Five s and d bosons between the U(5) and SU(3) limits: the lowest L = 2 level

In the interacting boson model of a nucleus, five bosons occupy one s and five d states. With n_d the number of d bosons, d̃_m = (−1)^m d_(−m) and T_k = [d† × d̃] coupled to rank k,
H = 4 n_d − Q·Q, Q = d†s + s†d̃ − (√7/2) T₂,
in units of the quadrupole strength. Bound E, the lowest energy with angular momentum L = 2.

After allowing for any numerical error, bounds are rounded outwards (lower ones down, upper ones up), and gaps come from the printed numbers. In the pair matrices, diagonal elements are rounded down, and the others away from zero.

Q is a generator of SU(3), and Q·Q = C/2 − 3L(L + 1)/8, with the Casimir C = λ² + μ² + λμ + 3λ + 3μ. So at L = 2, H = f − 0.5 C, with f = 4 n_d + 2.25, and E is at least the sum of the parts' minima. This L needs n_d ≥ 1, so f ≥ 6.25. With C ≤ 10·13 (at λ = 10, μ = 0), E ≥ 6.25 − 65 ≥ −58.75.

H is also a sum over 10 pairs, once one-body terms are shared among 4 partners. On the pair states (s², d²) of spin 0, (sd, d²) of spin 2 and d² of spin 4, the pair Hamiltonian, rounded so that its lowest eigenvalues can only fall, is [−2.5, −4.4722; −4.4722, −2.875], [−2.9375, 3.7417; 3.7417, 1.375] and −0.375, with lowest eigenvalues ≥ −7.1637, −5.0998 and −0.375. So E ≥ 10·(−7.1637) ≥ −71.64. Fixing ⟨L·L⟩ = 6 gives −51.86. That optimum is no state, since its unrounded moments give ⟨|d†s − s†d̃|²⟩ ≈ −16 and ⟨T₃·T₃⟩ ≈ −2.7.

Squares of one-body operators can't be negative, so they can be subtracted from H first, as can any multiple of L·L − 6, which vanishes in this sector. The best choice, rounded, is O₁†·O₁ + 0.4565 (L·L − 6), with O₁ = −0.115 d†s + 0.195 s†d̃ + 0.022 (√7/2) T₂. The pair matrices become [−2.2592, −4.3719; −4.3719, 1.4862], [−3.4259, 3.7384; 3.7384, 2.9993] and −5.1426, with lowest eigenvalues ≥ −5.1427, −5.1425 and −5.1426. So E ≥ 10·(−5.1427) ≥ −51.43. Unrounded, the bound is −51.43. Reoptimized, it falls to −51.56 without the squares of rank 2, while any other one kind can be left out to these digits.

The lowest L = 2 states of the three symmetry limits, and diagonalization (25 states), give upper bounds. The relaxations' moments are uncertified.
source | bound on E | ⟨n_d⟩ | ⟨n_d²⟩ | ⟨Q·Q⟩
U(5) vibrator | ≤ −26.74 | 1.00 | 1.00 | 30.75
O(6) γ-soft rotor | ≤ −39.34 | 2.00 | 5.20 | 47.35
SU(3) rotor | ≤ −50.45 | 3.07 | 10.69 | 62.75
diagonalization | ≤ −51.21 | 2.69 | 8.53 | 61.97
with squares (20 ms) | ≥ −51.43 | 2.58 | 9.59 | 61.74
pairs and L·L (20 ms) | ≥ −51.86 | 2.37 | 11.85 | 61.34
So −51.43 ≤ E ≤ −51.21. Relative to the quadrupole energy 61.97, the gaps are 12% for the separate Casimirs, 1.0% for pairs with ⟨L·L⟩ fixed and 0.36% with squares. Those last two fix only the mean of L·L, and mixing 3/55 of the true L = 10 level into the L = 0 one meets that at the energy (3/55)·(−3.75) + (52/55)·(−54.01) ≈ −51.27, which no positivity condition could exclude.

Two lower bounds and the upper bound, for even L up to 8:
L | Casimirs | with squares | E ≤
0 | −65.00 | −54.17 | −54.01
2 | −58.75 | −51.43 | −51.21
4 | −49.50 | −45.04 | −44.72
6 | −37.25 | −34.99 | −34.60
8 | −22.00 | −21.27 | −20.93
E(2) − E(0) lies between 2.58 and 2.96, and the ratio [E(4) − E(0)]/[E(2) − E(0)] between 3.08 and 3.61, which excludes a harmonic vibrator's 2.